Moment hierarchy for the spin-1/2 XYZ model in a field on the J₁–J₂–J₃ square lattice, J = (−1, 1, 1), η = 0.8, Δ = 0.4, h = 8

Spins 1/2 with Pauli matrices X, Y, Z sit on the infinite J₁–J₂–J₃ square lattice. Its 2D cell has one site (A), and A(1,0) is A shifted by (1,0) cells. Each cell's six bonds form three symmetry classes:
class 1, J₁ = −1: A–A(1,0), A–A(0,1) (first neighbours, making a connected net)
class 2, J₂ = 1: A–A(1,1), A–A(1,−1) (second neighbours, making separate nets)
class 3, J₃ = 1: A–A(2,0), A–A(0,2) (third neighbours, making separate nets)
H = Σ J (XᵢXⱼ + η YᵢYⱼ + Δ ZᵢZⱼ) − h Σ Zᵢ counts each bond once, with η = 0.8, Δ = 0.4 and h = 8. Bound the ground-state energy per site, e.

Bounds and proved ranges are rounded outwards (lower ends down, upper ends up), and the levels in the term-by-term sum down. Gaps and percentages come from the printed numbers.

Let x₁, x₂, x₃ be the means of ⟨XX⟩ over each class, y₁, y₂, y₃ those of ⟨YY⟩ over each class, z₁, z₂, z₃ those of ⟨ZZ⟩ over each class and m that of ⟨Z⟩ over the sites. Then e = −2x₁ + 2x₂ + 2x₃ − 1.6 y₁ + 1.6 y₂ + 1.6 y₃ − 0.8 z₁ + 0.8 z₂ + 0.8 z₃ − 8m. Let each bond take the field (2/3)|J| from each end. One bond splits into blocks with ZZ = −1 and 1, with levels −1.4, 2.2, −0.4 ± √(0.2² + (4/3)²) in class 1; −2.2, 1.4, 0.4 ± √(0.2² + (4/3)²) in classes 2 and 3. Term by term, e ≥ −2 × 1.7483 − 4 × 2.2 = −12.2966.

Any state bounds e from above. These repeat a unit along the given cell vectors, perhaps with commuting or disjoint gates on top, so that interval arithmetic can evaluate them on the infinite lattice.
optimized unit | repeated by | e ≤
one unentangled spin | (1,0) (0,1) | −7.2 + 10⁻⁶
one spin with 6 commuting gates exp(−iθSᶻSᶻ), one a bond, in local axes | (1,0) (0,1) | −7.2055
one 16-site cluster | (4,0) (0,4) | −7.2040
one 16-site cluster joined by four 4-site gates | (4,0) (0,4) | −7.2051

The matrix ⟨P†Q⟩ over any list of operators is positive semidefinite in every state. A ground state averaged over symmetries keeps its energy, so entries can be equated under translations and 8 point operations, and many vanish or coincide by spin symmetries and time reversal. Optimizing over the remaining entries, or moments, is a semidefinite program, whose dual certificate is verified in interval arithmetic. The list is centred on A, with 1 included, and reach is the sum of an operator's sites' distances from the centre, in bonds. For example, with A, A(1,0), A(1,1), A(2,0) as sites 0 to 3, the matrix's real part includes
P \ Q | X₀ | X₁ | X₂ | iZ₀Y₂ | iZ₀Y₃
X₀ | 1 | x₁ | x₂ | y₂ | y₃
X₁ | x₁ | 1 | x₁ | 0 | 0
X₂ | x₂ | x₁ | 1 | −z₂ | 0
iZ₀Y₂ | y₂ | 0 | −z₂ | 1 | y₂
iZ₀Y₃ | y₃ | 0 | 0 | y₂ | 1

rung | operators added (how many) | moments | e ≥ | relative gap to −7.2055 | seconds
1 | X, Y, Z to reach 1 (39); H's own bond strings to reach 1 (36) | 69 | −7.2093 | 0.053% | <0.1
2 | X, Y, Z to reach 2 (123); H's own bond strings to reach 2 (126) | 639 | −7.2074 | 0.026% | 0.9
3 | other Pauli strings on bonds to reach 2 (252) | 1203 | −7.2071 | 0.022% | 3
4 | X, Y, Z to reach 4 (435) | 2073 | −7.2067 | 0.017% | 16

Starting from rung 3's −7.2071, each group of operators is either dropped or extended by one shell:
operators | e ≥ if dropped | next reach (how many) | moments | e ≥ if extended
X, Y, Z | −7.2092 | 3 (255) | 1584 | −7.2068
H's own bond strings | −7.2071 | not run | – | –
other Pauli strings on bonds | −7.2074 | not run | – | –
Dropping X, Y, Z costs most, 0.0021 or 131% of that rung's gap.

Rung 4 raises the −12.2966 found by hand to −7.2067, with a separate certificate that isn't printed. So −7.2067 ≤ e ≤ −7.2055. Diagonalizing 16 sites with periods (3,2) (2,−4) gives an uncertified −7.2070, which the lower bound rules out for the infinite lattice. Minimizing and maximizing a mean under rung 3 and e ≤ −7.2055 bounds it too.
symmetry-averaged mean | rung 4, uncertified | best trial state | proved range
x₁ | 0.010 | 0.009 | 0.000 to 0.021
x₂ | −0.008 | −0.007 | −0.019 to 0.002
x₃ | −0.015 | −0.011 | not run
y₁ | −0.011 | −0.009 | not run
y₂ | 0.008 | 0.008 | not run
y₃ | 0.014 | 0.012 | not run
z₁ | 0.998 | 0.999 | not run
z₂ | 0.998 | 0.999 | not run
z₃ | 0.998 | 0.999 | not run
m | 0.999 | 0.999 | ≥ 0.997
XX on A–A(2,1) (2 steps) | −0.005 | not run | −0.013 to 0.003
XX on A–A(2,2) (2 steps) | 0.005 | not run | −0.007 to 0.022
XX on A–A(3,2) (3 steps) | 0.002 | not run | −0.008 to 0.017
XX on A–A(4,1) (3 steps) | 0.001 | not run | not run
XX on A–A(4,3) (4 steps) | −0.001 | not run | not run

At other values of h, rung 3 and a state with commuting gates, its repeating unit and angles chosen afresh for each row, give these bounds, beside some of the rung's uncertified means:
h | e ≥ | e ≤ | relative gap | m | XX on A–A(2,1)
2 | −2.9393 | −2.5804 | 14% | 0.29 | −0.12
4 | −3.7750 | −3.4842 | 8.3% | 0.54 | −0.08
6 | −5.2121 | −5.2068 | 0.10% | 0.99 | −0.01
10 | −9.2054 | −9.2046 | 0.0087% | 1.00 | −0.003
12 | −11.2045 | −11.2040 | 0.0045% | 1.00 | −0.002
16 | −15.2034 | −15.2031 | 0.0020% | 1.00 | −0.001